Local-energy lower bounds in the S sector of charges −3, −1, +6 with masses 1, 1, 6

Particles 1, 2 and 3 have charges −3, −1, +6 and masses 1, 1, 6, and move in continuous space. With ħ = 1,
H = p₁²/2 + p₂²/2 + p₃²/12 − 18/r₁ − 6/r₂ + 3/r₁₂,
where r₁ and r₂ are measured from particle 3 and p₃ = −p₁ − p₂.
The S sector has L = 0 and even parity. Its continuum starts at E∞ = −972/7, the 1s energy of the pair (1, 3), whose reduced mass is 6/7. Bound the bottom E₁ of its spectrum from below without knowing any higher level, with gaps relative to the binding energy B = E∞ − E₁.

Bounds and the final range are rounded outwards (lower ends down, upper ends up). Gaps come from the printed numbers.

Barta's inequality. Take φ = exp(−S), which needn't be normalizable. Writing ψ = φf gives ⟨H⟩ = ∫ |φ|² Σᵢ|∇ᵢf|²/(2mᵢ) + ⟨Hφ/φ⟩, so E₁ is at least the infimum of the local energy Hφ/φ = V + Σᵢ(ΔᵢS − |∇ᵢS|²)/(2mᵢ). The poles of the potential V cancel if S's slope in each distance is exactly that pair's reduced mass times its attraction, here (6/7) × 18, (6/7) × 6 and −0.5 × 3. That gives S₀ = (108/7)r₁ + (36/7)r₂ − 1.5r₁₂ and, with θᵢ the angle at particle i,
Hφ/φ = −4383/28 + (162/7) cos θ₁ + (54/7) cos θ₂ − (648/49) cos θ₃.
This is least on a straight line, since a stationary triangle would need all three cosines' coefficients to share a strict sign. With particle 1, 2 or 3 in the middle it is −36297/196, −30249/196 or −22041/196, so E₁ ≥ −36297/196. Dropping the repulsion and p₃² gives −180, which is better. From above, 140 Hylleraas terms give E₁ ≤ −143.151, which sets the scale B ≈ 4.294.

Cubic corrections. Take S = S₀ + P/(ℓ² + r₁² + r₂²) with ℓ = 0.2, where the cubic P leaves those slopes unchanged wherever two particles meet. Hφ/φ is concave in P, so the best P solves a convex problem. Its terms were dropped one at a time, always the one least missed on a sample of triangles. The table admits them in the reverse order, and gives the best bound so far:
term added | E₁ ≥ | gap/B
r₂(r₁² − r₁₂²) | −36297/196 | 9.8
r₁₂² | −171.1 | 6.5
r₁³ | −158.1 | 3.5
r₂³ | −157.8 | 3.4
[r₁r₂(r₁ + r₂ − r₁₂) + r₁₂(r₁² + r₂²)/2] | −157.6 | 3.4
r₁₂³ | −156.1 | 3.0
r₁(r₂² − r₁₂²) | −152.61 | 2.2
r₂² | −150.99 | 1.8
r₁² | −150.17 | 1.6
r₁₂(r₁² − r₂²) | −149.99 | 1.6
With all the terms, ℓ = 0.08 gives −149.66, ℓ = 0.6 gives −155.4 and ℓ = 1 gives −159.9.

Certificates. Clearing denominators turns Hφ/φ − E into a polynomial of degree 11, and its Bernstein coefficients are checked to be nonnegative on boxes of size and shape that cover all triangles, however large. With P's coefficients rounded, which can cost a little,
P = 0.095r₁₂² − 1.4r₂(r₁² − r₁₂²) proves E₁ ≥ −171.3;
P = 0.21r₁₂² − 1.2r₁³ − 0.86r₂(r₁² − r₁₂²) proves E₁ ≥ −158.2;
P = 0.215r₂² + 0.161r₁₂² − 2.75r₁³ − 1.55r₂³ − 0.773r₁₂³ − 1.15r₁(r₂² − r₁₂²) − 1.62r₂(r₁² − r₁₂²) + 1.88[r₁r₂(r₁ + r₂ − r₁₂) + r₁₂(r₁² + r₂²)/2] proves E₁ ≥ −151. On a few triangles, the local energy of S₀ compares as follows with that for the last P, whose three parts use the unrounded slopes:
r₁, r₂, r₁₂ | Hφ/φ for S₀ | S's three slopes | V | terms linear in S | quadratic term | Hφ/φ
0.07, 0.14, 0.07 | −185.2 | 15.0, 5.00, −0.588 | −257.14 | 273.60 | −163.83 | −147.37
0.07, 0.14, 0.21 | −112.5 | 15.0, 5.45, 0.0353 | −285.7 | 284.6 | −135.1 | −136.2
0.07, 0.35, 0.28 | −185.2 | 15.3, 3.68, 0.559 | −263.57 | 269.66 | −147.54 | −141.45
0.14, 0.07, 0.07 | −154.3 | 13.6, 5.67, −0.660 | −171.4 | 190.8 | −134.0 | −114.6
0.14, 0.21, 0.28 | −130.6 | 14.1, 4.93, 0.367 | −146.43 | 134.46 | −132.14 | −144.11
0.14, 0.7, 0.7 | −148.0 | 15.3, 3.33, 0.678 | −132.9 | 132.8 | −147.7 | −147.8
0.21, 0.28, 0.35 | −136.5 | 13.6, 4.77, 0.468 | −98.6 | 87.9 | −126.7 | −137.4
0.35, 0.14, 0.28 | −146.1 | 12.3, 6.07, 0.160 | −83.6 | 93.6 | −119.3 | −109.3

What holds the cubic bound down at ℓ = 0.2. The dual optimum (uncertified) is a distribution over the triangles where Hφ/φ is least. Each row merges nearby triangles and shows the heaviest:
weight | r₁, r₂, r₁₂
61% | 0.095, 0.303, 0.346
15% | 0.0788, 0.0855, 0.0067 (flat)
13% | infinitely large, as ≈ 0 : 1.00 : 1.00 (flat)
6% | infinitely large, as 1.00 : 1.00 : ≈ 0 (flat)
4% | ≈ 0, 0.195, 0.195 (flat)
1% | 0.191, ≈ 0, 0.191 (flat)
< 1% | all others

Higher degrees. Take S = S₀ + P/(ℓ² + r₁² + r₂²)ⁿ, with P of degree 2n + 1 and ℓ from a coarse scan:
n | coefficients | ℓ | E₁ ≥ | gap/B | seconds
1 | 10 | 0.08 | −149.66 | 1.5 | 1
2 | 40 | 0.2 | −143.82 | 0.16 | 7
3 | 98 | 0.1 | −143.283 | 0.031 | 50
So −143.283 ≤ E₁ ≤ −143.151. The binding energy lies between 4.293 and 4.426.